Band bottom of a rhombohedral array of antidots with space group R3c

A particle in the infinite continuum has H = −∇²/(4π²) + V. The cell is spanned by two unit vectors 120° apart and a perpendicular one of length 3, with extra translations (2/3, 1/3, 1/3) and (1/3, 2/3, 2/3). With centres in fractional coordinates, V = 2 in balls of radius 0.09 centred at (0, 0, 1/12) and (0, 0, 7/12); V = 2 in balls of radius 0.13 centred at (0, 23/60, 1/2), (0, 37/60, 0), (0.05, 1/3, 5/6), (0.05, 43/60, 1/3), (17/60, 1/3, 1/3) and (17/60, 0.95, 5/6); and V = 0 elsewhere. Bound its least energy E₀.

Bounds are rounded outwards (lower ones down, upper ones up), and each term in a sum's upper bound is rounded up. Percentage widths come from the printed numbers.

The balls fill f = 6×(4π/3)×0.09³/(3×√3/2) ≈ 0.007052 and 18×(4π/3)×0.13³/(3×√3/2) ≈ 0.06376 of the cell. So ⟨V⟩ ≈ 0.14162, its variance is σ² ≈ 0.26319, and 0 ≤ E₀ ≤ 0.1417. Wave vectors are listed in the reciprocal basis, so exp(2πi G·r) is periodic for integers G = (h, j, l) with j + l − h divisible by 3, and |G|² = (4/3)[h² + hj + j² + (1/12)l²]. The ground state is periodic, and every wave but the constant has kinetic energy t = |G|² ≥ 1. Temple's bound is ⟨V⟩ − σ²/(1 − ⟨V⟩) ≥ −0.165, no better than min V. Capping all those t at 1 lowers H to 1 + V minus the projector on the constant. So E is a lower bound if 1 + V − E is positive, with harmonic mean at least 1. At E = 0.0479 that mean is 1/(0.007052/2.9521 + 0.06376/2.9521 + 0.929188/0.9521) ≈ 1.00008.

The Fourier coefficients are V(G) = Σ V f F S, where F = 3(sin x − x cos x)/x³ at x = 2π|G| × radius, and S is the mean of exp(−2πi G·r) over the centres. Let w sum |V(G)|² over a set of equivalent G, so that by Parseval the w total σ². Among the first shells, it vanishes for (0, 0, 3), (1, 0, 1) and (0, 1, 5). Off the constant, H ≥ t, so by the Schur complement any E below 1 with Σ w/(t − E) ≤ ⟨V⟩ − E is a lower bound. Try E = 0.0888, with F and w calculated from unrounded values:

G | count | t | x | F | S | w | w/(t − 0.0888) ≤
(0, 1, 2) | 6 | 16/9 | 0.75, 1.09 | 0.944, 0.886 | 0.5 − 0.866i, −0.162 | 0.00161 | 0.00096
(1, 0, 4) | 6 | 28/9 | 1.00, 1.44 | 0.904, 0.807 | −0.5 − 0.866i, −0.162 | 0.00392 | 0.00130
(1, 1, 0) | 6 | 4 | 1.13, 1.63 | 0.878, 0.757 | 1, −0.461 | 0.00618 | 0.00159
(0, 0, 6) | 2 | 4 | 1.13, 1.63 | 0.878, 0.757 | −1, 1 | 0.01418 | 0.00363
(1, 1, 3) | 12 | 5 | 1.26, 1.83 | 0.849, 0.704 | 0, 0.778i | 0.05844 | 0.01190

The remaining 0.17886, or 68% of σ², has t ≥ 49/9 and adds at most 0.03340. The total, 0.05278, is under ⟨V⟩ − E ≥ 0.05282, so E₀ ≥ 0.0888, which beats 0.0479.

Now keep all waves below t = Λ, and write [g] for a function's matrix in them. Schur's bound subtracts ([V²] − [V]²)/(Λ − E) from [V]. Capping the kinetic energy at Λ replaces [V] by [1/(Λ + V − E)]⁻¹ − Λ + E, since a positive g is at least [1/g]⁻¹. Either way, E is a lower bound if t plus that matrix has no eigenvalue below E.

waves | Λ | Ritz (upper) | Schur | capped | width/(⟨V⟩ − E₀) | time
1 | 1 | 0.142 | −0.099 | 0.047 | 383% | 3 ms
15 | 28/9 | 0.141 | 0.055 | 0.087 | 218% | 5 ms
53 | 52/9 | 0.125 | 0.099 | 0.104 | 85% | 10 ms
139 | 12 | 0.1199 | 0.1117 | 0.1123 | 31% | 45 ms
405 | 208/9 | 0.1170 | 0.1146 | 0.1147 | 9.3% | 0.7 s
1009 | 385/9 | 0.1168 | 0.1156 | 0.1156 | 4.8% | 12 s

So 0.1156 ≤ E₀ ≤ 0.1168. The table's percentages take ⟨V⟩ − E₀ as 0.02482. From 139 waves on, the width falls about as Λ^−1.5. The Ritz state has kinetic energy 0.021, and 0.56% and 4.2% of its weight in the two sets of balls, which fill 0.71% and 6.4%.

Second-order perturbation theory has Σw/t ≈ 0.00091 + 0.00126 + 0.00155 + 0.00355 + 0.01169, plus at most 0.03286. Its energy, in [0.0898, 0.1227], isn't placed on either side of E₀ by these bounds.

At other strengths:

V scaled by | ⟨V⟩ | capped, one wave | E₀ from 405 waves
−1 | −0.1416 | −1.1258 | [−0.1831, −0.1789]
0.25 | 0.0354 | 0.0239 | [0.03346, 0.03364]
1 | 0.1416 | 0.0479 | [0.1147, 0.1170]
4 | 0.5665 | 0.0633 | [0.290, 0.309]